Stretching zero-point energy of N-iodomethylamine

Consider the 6 bonds of N-iodomethylamine (SMILES CNI), leaving out all other motion: 1 is N–I (2.130 Å, a = 1.58 Å⁻¹); 2 is C–N (1.459 Å, a = 1.88 Å⁻¹); 3 is N–H (1.023 Å, a = 2.19 Å⁻¹); 4 is C–H (1.100 Å, a = 1.93 Å⁻¹); 5 is C–H (1.105 Å, a = 1.95 Å⁻¹); 6 is C–H (1.107 Å, a = 1.98 Å⁻¹). With Δrᵢ a bond's extension and aᵢ its Morse parameter, let xᵢ = aᵢΔrᵢ ∈ ℝ, pᵢ = −i∂/∂xᵢ and yᵢ = 1 − exp(−xᵢ). Wilson's kinetic matrix and B3LYP/def2-SVP force constants, rounded and without couplings under 0.4%, give symmetric matrices g and f. In cm⁻¹, H = p·gp + y·fy, with

p·gp = 3.34p₁² + 9.22p₂² + 86p₃² + 67.5p₄² + 68.9p₅² + 71.1p₆² − 2.7p₁p₂ − 1.7p₁p₃ − 3.2(p₂p₃ + p₄p₅) − 3.5p₂p₄ − 3p₂p₅ − 4.6p₂p₆ − 3.4(p₄p₆ + p₅p₆),
y·fy = 21500y₁² + 36000(y₂² + y₄²) + 35600y₃² + 34100y₅² + 32200y₆² + 3700y₁y₂ − 1300y₁y₃ − 620y₁y₅ + 330y₁y₆ + 2000y₂y₄ + 2400y₂y₅ + 3000y₂y₆ + 300y₄y₅ + 500y₄y₆ + 490y₅y₆.

Bound its lowest eigenvalue E. All claims are about this model, not about experiment.

Bounds, including any figure marked "at least", are rounded outwards (lower ones down, upper ones up); within lower bounds, ε and d·η/2 are rounded up, and the bonds' energies down. The percentages below come from the printed numbers.

Uncoupled, each bond would be a Morse oscillator with energy √(gᵢᵢfᵢᵢ) − gᵢᵢ/4, in all 267.139 + 573.820 + 1728.243 + 1541.971 + 1515.580 + 1495.308 = 7122.061. Since |2gᵢⱼpᵢpⱼ| ≤ ε(gᵢᵢpᵢ² + gⱼⱼpⱼ²) for ε = |gᵢⱼ|/√(gᵢᵢgⱼⱼ), and likewise for f, paying for the cross terms leaves the shares (0.705, 0.478, 0.892, 0.88, 0.891, 0.86) of the gᵢᵢ and (0.89, 0.825, 0.976, 0.959, 0.94, 0.932) of the fᵢᵢ. So E ≥ 211.67 + 360.68 + 1613.42 + 1417.18 + 1387.43 + 1339.34 = 6329.72, and with one quantum in bond 1 the next level is at least 6749.55.

Completing a square with any vector field F(x) gives p·gp ≥ div F − F·g⁻¹F. Take F = N(y − η) for a matrix N with diagonal d, so that div F = Σdᵢ(1 − yᵢ), and put η = f⁻¹d/2. What remains is a quadratic form, and

E ≥ tr N − d·η/2 whenever f − Nᵀg⁻¹N ⪰ 0.

For N = diag(191.4, 446.6, 1686.2, 1497, 1477.2, 1449.8) that matrix has the pivots 9780, 11900, 1380, 2220, 1510, 6.06, and E ≥ 6748.2 − 68.36. The choice N = √(gf) makes the matrix vanish. Its trace is half the sum of the harmonic frequencies 517.2, 1139.4, 2994.9, 3074.3, 3132.7, 3501.0, which before their rounding is at least 7179.713. It has d = (261.63, 567.06, 1749.53, 1557.93, 1531.93, 1511.63) and η = (0.00652, 0.00526, 0.0247, 0.0212, 0.0221, 0.0229), whose unrounded values give d·η/2 ≤ 74.681.

From above, take the product of exp(−bᵢ(1 − mᵢ)xᵢ + bᵢyᵢ), with b = (80.23, 62.49, 20.35, 23.09, 22.25, 21.28) and means ⟨y⟩ = m = (0.00666, 0.00538, 0.0247, 0.0213, 0.0221, 0.0229). Its energy is 3524.50 (kinetic) + 3524.25 (variances) + 74.98 (m·fm). Ritz's method multiplies it by polynomials in y. Each distance below is to the best opposite bound, 7105.032 or 7105.100, relative to the anharmonic correction 74.681.

method | bound | distance | time
N diagonal | ≥ 6679.84 | 569% | 40 ms
N on bonds that meet (24 entries) | ≥ 7097.9 | 9.6% | 30 ms
N full (36 entries) | ≥ 7105.032 | 0.091% | 10 ms
degree 0 (1 function) | ≤ 7123.8 | 25% | 40 ms
degree 2 (28 functions) | ≤ 7105.59 | 0.75% | 40 ms
degree 4 (210 functions) | ≤ 7105.111 | 0.11% | 60 ms
degree 6 (924 functions) | ≤ 7105.100 | 0.091% | 70 ms

Temple's inequality cannot start, since 6749.55 is 356 below the trial energy. So 7105.032 ≤ E ≤ 7105.100 for N-iodomethylamine, and the uncoupled value is too high by at least 16.

Forcing some entries of N to zero, and maximizing its trace again, shows what the 5 kinds of pair with the largest |NᵢⱼNⱼᵢ| are worth; the loss is the fall in the lower bound. Couplings are relative to the geometric mean of the diagonal, and the correlation of the y's is the Ritz state's.

pairs | bonds | in g | in f | correlation | loss
(1,2) | N–I, C–N | −0.243 | 0.066 | −0.147 | 71
(1,3) | N–I, N–H | −0.050 | −0.023 | −0.010 | 46
(2,3) | C–N, N–H | −0.057 | 0 | −0.026 | 48
(2,6) | C–N, C–H | −0.090 | 0.044 | −0.060 | 38
(4,5) | C–H, C–H | −0.023 | 0.004 | −0.013 | 30

For other masses, recalculate the full N, and the Ritz value at degree 6 with b and m adapted to the new g. A deuteron on bond 3 makes g₃₃ = 45.92 and 6643.151 ≤ E ≤ 6643.220. A deuteron on bond 4 makes g₄₄ = 36.37 and 6696.752 ≤ E ≤ 6696.823. A deuteron on bond 5 makes g₅₅ = 37.12 and 6704.014 ≤ E ≤ 6704.085. A deuteron on bond 6 makes g₆₆ = 38.34 and 6709.024 ≤ E ≤ 6709.097. In this model deuterium therefore prefers bond 3 (N–H), by at least 53 cm⁻¹.

Gaps and ratios use the printed bounds unless stated. Intermediate decimals and uncertified values are each rounded from full precision. The final lower bound is that of the full N, kept to eight decimals.